Bose–Hubbard model on the kagome lattice at filling 1

Each site of the infinite kagome lattice (corner-sharing triangles) holds any number of bosons, n = b†b. A site has 4 neighbours.
H = −Σ_⟨ij⟩ K_ij + Σ u_i, with K_ij = b_i†b_j + h.c. and u = (3/2)n(n − 1).
Bound e, the lowest energy per site at mean density ⟨n⟩ = 1.

Bounds and percentage ranges are rounded outwards (lower ends down, upper ends up). Gaps and other percentages come from the printed numbers.

Anderson's bound writes H as a sum of overlapping cluster Hamiltonians h, each at least its lowest level. A chemical potential handles the density: replacing u by v = u + 1.3n shifts e by 1.3. Each h conserves N = Σ n, so small N can be diagonalized (levels at or near the minimum are rounded down, to certified floors). For the tail of large N, h is bounded by a sum of one-site floors, since ±K_ij ≤ n_i + n_j.
A bond has h = −K₁₂ + ¼(v₁ + v₂). On |1, 1⟩, |2, 0⟩ (symmetrized) it is [0.65, −2; −2, 1.4]. For N = 0…4 the lowest levels are 0, −0.675, −1.0099, −0.987, −0.602. For whole n the floor is 0.375n² − 1.05n ≥ 0.7n − 2 on each end, so h ≥ 0.7N − 4, which is at least −0.5 from N = 5 on. So e ≥ −1.3 + 2 × (−1.0099) ≥ −3.320.

For the star of bonds around a site, let h be 0.59u + 0.75n at the centre, plus the mean of 0.41u + 1.15n − 2K over its 4 neighbours. For N = 0…10 the lowest levels are 0, −0.508, −0.82, −1.01, −1.1004, −1.1012, −1.017, −0.851, −0.604, −0.279, 0.125. For whole n the floor is 0.885n² − 2.135n ≥ 0.41n − 1.66 on the centre and 0.15375n² − 0.36625n ≥ 0.41n − 0.945 on each of 4 tips, so h ≥ 0.41N − 5.44, which is at least −0.93 from N = 11 on. The stars add up to H with u replaced by u + 1.9n, so e ≥ −1.9 − 1.1012 ≥ −3.002.

Trial states bound e from above. The best Gutzwiller product of one-site states that was found has probabilities P(0), P(1), … ≈ 0.282, 0.476, 0.205, 0.034, 0.003, <0.001, … with |⟨b⟩| = 0.97. From its unrounded amplitudes, on-site energy 0.976 and hopping −3.793 give e ≤ −2.817. Products of clusters of 2 sites, holding 1/4 of the bonds, give −2.825. Those of 3 sites, holding 1/2 of the bonds, give −2.839.

In the table, a cluster's bonds first have equal weights within a class, each with its share of its ends. Then each u, n and bond gets its own weight. The chemical potential is optimized for every entry. Sectors up to the listed N are certified one by one, on symmetric states, which hold the lowest level by Perron–Frobenius. A double star is a bond and every bond that touches it. A star's rim is the bonds among its tips. 'With all neighbours' adds every adjacent site, and all bonds among them. Gaps from the reweighted bounds to −2.839 are relative to T = 3.79, the size of the hopping energy in the cluster product.
clusters | sites | N ≤ | states in the largest sector | e ≥ (equal) | e ≥ (reweighted) | gap | seconds
bonds | 2 | 24 | 13 | −3.320 | −3.320 | 13% | 0.07
triangles | 3 | 8 | 10 | −3.136 | −3.136 | 7.8% | 0.06
stars | 5 | 13 | 194 | −3.005 | −3.002 | 4.3% | 0.3
stars with their rims | 5 | 13 | 386 | −3.018 | −3.002 | 4.3% | 0.6
double stars | 7 | 17 | 16597 | −2.965 | −2.958 | 3.1% | 4
bonds with all neighbours | 7 | 17 | 16597 | −2.980 | −2.958 | 3.1% | 3

Once averaged over the lattice's symmetries, a state has the same ⟨n⟩, ⟨u⟩ and ⟨K⟩ throughout each class, and reweighting exploits that. The optimum of the equally weighted double stars has these uncertified averages:
part | averages | its best share of the class's u or K
α: 2 sites of degree 4 | ⟨n⟩ = 1.00, ⟨u⟩ = 0.893 | 0.69
β: 1 site of degree 2 | ⟨n⟩ = 1.00, ⟨u⟩ = 0.861 | 0.11
γ: 4 sites of degree 1 | ⟨n⟩ = 1.00, ⟨u⟩ = 0.816 | 0.20
1 bond α–α | ⟨K⟩ = 1.89 | 0.27
2 bonds α–β | ⟨K⟩ = 1.92 | 0.24
4 bonds α–γ | ⟨K⟩ = 1.92 | 0.49
After reweighting, ⟨u⟩ = 0.875 on sites and ⟨K⟩ = 1.92 on bonds. Leaving the weights of n, of u or of the bonds unoptimized gives −2.958, −2.963 or −2.963. With all weights free, also making equivalent sites agree on every P(n) up to n = 4 adds nothing visible. At the reweighted optimum (−2.958) the 7-site cluster has N = 7, and P(n) ≈ 0.262, 0.505, 0.206, 0.026, 0.001, <0.001, … on a site of degree 4, against 0.277, 0.483, 0.205, 0.033, 0.002, <0.001, … in the cluster product. Thus −2.958 ≤ e ≤ −2.839, and the Gutzwiller bound is too high by 0.58% to 3.8% of T.

With the hopping scaled by s, using reweighted stars:
s | e ≥ | Gutzwiller e ≤ | its largest |⟨b⟩|
1/4 | −0.315 | −0.201 | 0.80
1/2 | −1.129 | −0.983 | 0.93
3/4 | −2.049 | −1.880 | 0.96
5/4 | −3.970 | −3.773 | 0.98
3/2 | −4.948 | −4.740 | 0.99
2 | −6.917 | −6.695 | 0.99
As e is concave in s, the true hopping energy at s = 1 is at least (−6.917 + 2.839)/1 = −4.078 and at most (−2.839 + 1.129)/0.5 = −3.42.